Inversion of the chlorofluoromethyl radical with a breathing coordinate

In the chlorofluoromethyl radical (SMILES F[CH]Cl), let x be the part of the nuclei's displacement that changes sign when the pyramid at C inverts, and y the accompanying part that does not, in mass-weighted units of 0.582 and 0.177 √u Å. In cm⁻¹, on the whole plane,

H = −49.8 ∂²/∂x² − 536 ∂²/∂y² + V(x) + 2780(y − x²)², V = −1694x² + 962x⁴.

The surface was fitted to B3LYP/def2-TZVPP energies near the valley, for |x| ≤ 1.25 (rms error 70 cm⁻¹); the rounded numbers define H. With other modes frozen and an approximate barrier, its splittings can be far from the molecule's. Bound the lowest levels that are even and odd in x, E₀ and E₁, and δ = E₁ − E₀. All claims are about this model, not about experiment.

Bounds, including intermediate ones, derived ones and any figure marked "at least", are rounded outwards (lower ones down, upper ones up). Percentages and values of δ come from the printed numbers.

The valley y = x² has minima of −745.7 at x = ±0.938. At each x, the motion in y is an oscillator with ground energy √(536·2780) ≥ 1220.688. Replacing it by that number lowers H (Brattsev and Epstein's form of the Born–Oppenheimer bound). The remaining −49.8 d²/dx² + V has certified levels above −384.530 and −355.056, so E₀ and E₁ are at least 836.158 and 865.632.

The same oscillator state, f(x)exp(−a(y − x²)²/2) with a = √(2780/536), gives Born and Huang's upper bounds. Its dependence on x adds 2·49.8·ax² ≤ 226.9x² to V, and the levels are at most 974.811 and 1031.605. Holding the Gaussian at y = 0.29 instead turns V into 233.798 − 3306.4x² + 3742x⁴, and gives 1169.428 and 1292.030.

For a convergent lower bound, set aside 0.2 of the spring as a fixed oscillator:

2780(y − x²)² = 556(y − 0.29)² + 2224S² − (556/0.8)(x² − 0.29)², S = y − 0.29 − (x² − 0.29)/0.8.

V plus the negative term is about −11688.97 + 2233.5x² + 267(x² − 6.6)². So H is two oscillators, with quanta 667.02 and 1091.8, plus squares. Bazley and Fox's S² ≥ SPS, with P the projector on products of N states in x, of one parity, and L in y, and the like for the other square, leaves a finite matrix. The upper ends are Ritz values in (N + 1) × (L + 1) states. Past 8 × 6, each row is the tightest on E₀ of three sizes tried.

N × L | E₀ | E₁ | δ | time
3 × 2 | [−6262, 1063] | [−5385, 1115] | [−6448, 7377] | 20 ms
4 × 3 | [−4494, 994] | [−3614, 1037] | [−4608, 5531] | 30 ms
6 × 4 | [−1472, 961] | [−805, 1004] | [−1766, 2476] | 30 ms
8 × 6 | [932, 945] | [976, 988] | [31, 56] | 40 ms
8 × 11 | [941.37, 941.84] | [984.90, 985.26] | [43.06, 43.89] | 60 ms
11 × 15 | [941.7745, 941.7819] | [985.2011, 985.2073] | [43.419, 43.433] | 200 ms
15 × 20 | [941.780544, 941.780621] | [985.206122, 985.206190] | [43.42550, 43.42565] | 600 ms

This passes the adiabatic lower bound at 8 × 6. Relative to the zero-point energy 1690, that bound is off by 6.2%, Born and Huang's by 2.0% and the fixed Gaussian's by 13%. For this model of the chlorofluoromethyl radical, the best bounds above give 43.42550 ≤ δ ≤ 43.42565. Differences of one-sided bounds are not bounds: the valley alone gives δ ≈ 29.474 (too low), Born and Huang's state gives δ ≈ 56.794 (too high) and the fixed Gaussian gives δ ≈ 122.602 (too high). E₀ lies below the saddle's energy plus the zero-point energy in y, by at least 270.

Gaps and ratios use the printed bounds unless stated. Intermediate decimals and uncertified values are each rounded from full precision.